Boundary terms in a cluster bound for the spinless t–V model on a two-dimensional net with pentagons, 8-rings and five sites per cell at n = 1/2

Spinless fermions move on an infinite two-dimensional lattice with sites A, B, C, D and E in each cell. Each cell's bonds, with the far end's cell offset in brackets, are of four types:
  α: A–B, A–D(0,1)
  β: A–C, C–A(0,1)
  γ: A–E, E–A(1,0)
  δ: B–D
Coordination numbers are 6 for A, and 2 for B, C, D and E.

  H = Σ_bonds [−t T_ij + V q_i q_j],

with T_ij = c†_i c_j + h.c. and q_i = n_i − ½. Here t = 1 and V = 0.5. There are n = 1/2 fermions per site, or 5/2 per cell, and e is the ground-state energy per site.

Take the cluster A00 C00 E00 A01 B01 D01, with sites numbered 1 to 6 in that order. Sites are named by position, so B10 is site B of cell (1,0). Which equalities between the means of equivalent operators raise its lower bound on e most, starting from equal weights?

Bounds are rounded outwards (lower ones down, upper ones up). Gaps and percentages come from the printed numbers.

Averaging a ground state over the lattice's symmetries keeps its energy and gives equivalent terms equal means. The equivalent sites are B ~ D. So if a cluster operator h has the same total coefficient, for each type of term, as one cell of H − μ Σ q_i, then 5e = ⟨h⟩, which is at least the lowest level λ of h over all sectors of particle number. Each bound has its own best μ, and a cluster's means refer to a mixture of the lowest states of h with the right density. The cluster has the bonds α 16 45, β 12 24, γ 13, δ 56. Equal weights give
  h = −(T_12 + T_16 + T_24 + T_45 + T_56) − 2 T_13 + 0.5(q_1 q_2 + q_1 q_6 + q_2 q_4 + q_4 q_5 + q_5 q_6) + q_1 q_3 − μ[0.5(q_1 + q_4) + (q_2 + q_3 + q_5 + q_6)],
and e ≥ −1.0029 at μ ≈ 0.11. The largest sector has 20 states. Some of the means that should agree are (uncertified)
  T_16 0.282, T_45 0.436;
  q_1 q_6 −0.027, q_4 q_5 −0.061;
  T_12 0.282, T_24 0.863;
  q_1 q_2 −0.027, q_2 q_4 −0.191.

Upper bounds come from trial states. Uncorrelated sites, filled at random, have energy 0. A Hartree–Fock state with about equal densities on equivalent sites gives e ≤ −0.6960. Separate strips holding 13/14 of the bonds, in matrix-product states of bond dimension 50, give e ≤ −0.6754. A gap is the distance from a lower bound to −0.6960, relative to the energy 0.6960 gained over the uncorrelated sites.

If operators F and G are equivalent in the lattice, a multiple of F − G may be added to h, and the best one forces ⟨F⟩ = ⟨G⟩. For the five types of operator whose means disagree most, among simple ones on up to three orbitals, imposing just the most violated relation gives
  T_24 − T_12, with mean 0.581: e ≥ −0.9477;
  T_25 − T_26, with mean 0.345: e ≥ −0.9902;
  q_1 q_2 − q_2 q_4, with mean 0.164: e ≥ −0.9563;
  T_45 − T_16, with mean 0.154: e ≥ −0.9988;
  q_2 T_46 − q_2 T_15, with mean 0.151: e ≥ −0.9820.
Each step below makes such trials and keeps the best, reoptimizing all coefficients. An arrow is a translation, and ~ another symmetry.
step | F | G | their sites | ⟨F⟩, ⟨G⟩ before | both after | lower bound | its rise as a share of the starting gap
1 | T_24 | T_12 | C00 A01 ~ A00 C00 | 0.863, 0.282 | 0.597 | −0.9477 | 18%
2 | T_45 | T_16 | A01 B01 ~ A00 D01 | 0.655, 0.265 | 0.369 | −0.9208 | 8.8%
3 | q_1 q_2 | q_2 q_4 | A00 C00 ~ C00 A01 | −0.099, −0.135 | −0.115 | −0.9190 | 0.6%
4 | q_1 q_6 | q_4 q_5 | A00 D01 ~ A01 B01 | −0.039, −0.058 | −0.043 | −0.9184 | 0.2%
5 | q_4 T_15 | q_1 T_46 | A01 A00 B01 ~ A00 A01 D01 | 0.005, −0.003 | 0.001 | −0.9184 | 0%
6 | q_4 T_56 | q_1 T_56 | A01 B01 D01 ~ A00 B01 D01 | 0.011, 0.001 | 0.0004 | −0.9184 | 0%

At step 2 the largest mismatch, 0.395 between T_25 and T_26, would have gained 0.0105, against 0.0269 for the one kept. Steps 5 and 6 bring in operators that h did not contain. Rounded to three decimals, which removes step 6, the final certificate, at μ = 0, adds to h
  (T_24 − T_12) + 0.591(T_45 − T_16) + 0.463(q_1 q_2 − q_2 q_4) + 0.287(q_1 q_6 − q_4 q_5) + 0.111(q_4 T_15 − q_1 T_46).
With 0, 1, 2, … fermions the lowest levels are about 0.87, −3.39, −4.591, −4.592, −4.591, −3.39, 0.87. The proved minimum gives e ≥ −4.5916/5 ≥ −0.9184.

Optimizing the weights of H's terms imposes 6 relations and gives −0.9184. Whole families add next to nothing to that. The trials were of q_k T_ij, q_i q_j, T_ij and q_k q_i q_j, alone and in combination.

The gap 0.2224 of the best bound splits among the terms of H by the difference of their uncertified means:
term | coefficient per site | mean in the bound | in the best trial state | part of the gap
T_ij on α bonds | −0.4 | 0.369 | 0.311 | 0.023
q_i q_j on α bonds | 0.2 | −0.043 | −0.024 | 0.004
T_ij on β bonds | −0.4 | 0.651 | 0.435 | 0.086
q_i q_j on β bonds | 0.2 | −0.115 | −0.047 | 0.014
T_ij on γ bonds | −0.4 | 0.657 | 0.434 | 0.089
q_i q_j on γ bonds | 0.2 | −0.117 | −0.047 | 0.014
T_ij on δ bonds | −0.2 | 0.867 | 0.901 | −0.007
q_i q_j on δ bonds | 0.1 | −0.192 | −0.203 | −0.001

Result: −0.9184 ≤ e ≤ −0.6960, a gap of 32%. The lower bound comes from step 6, as worked above.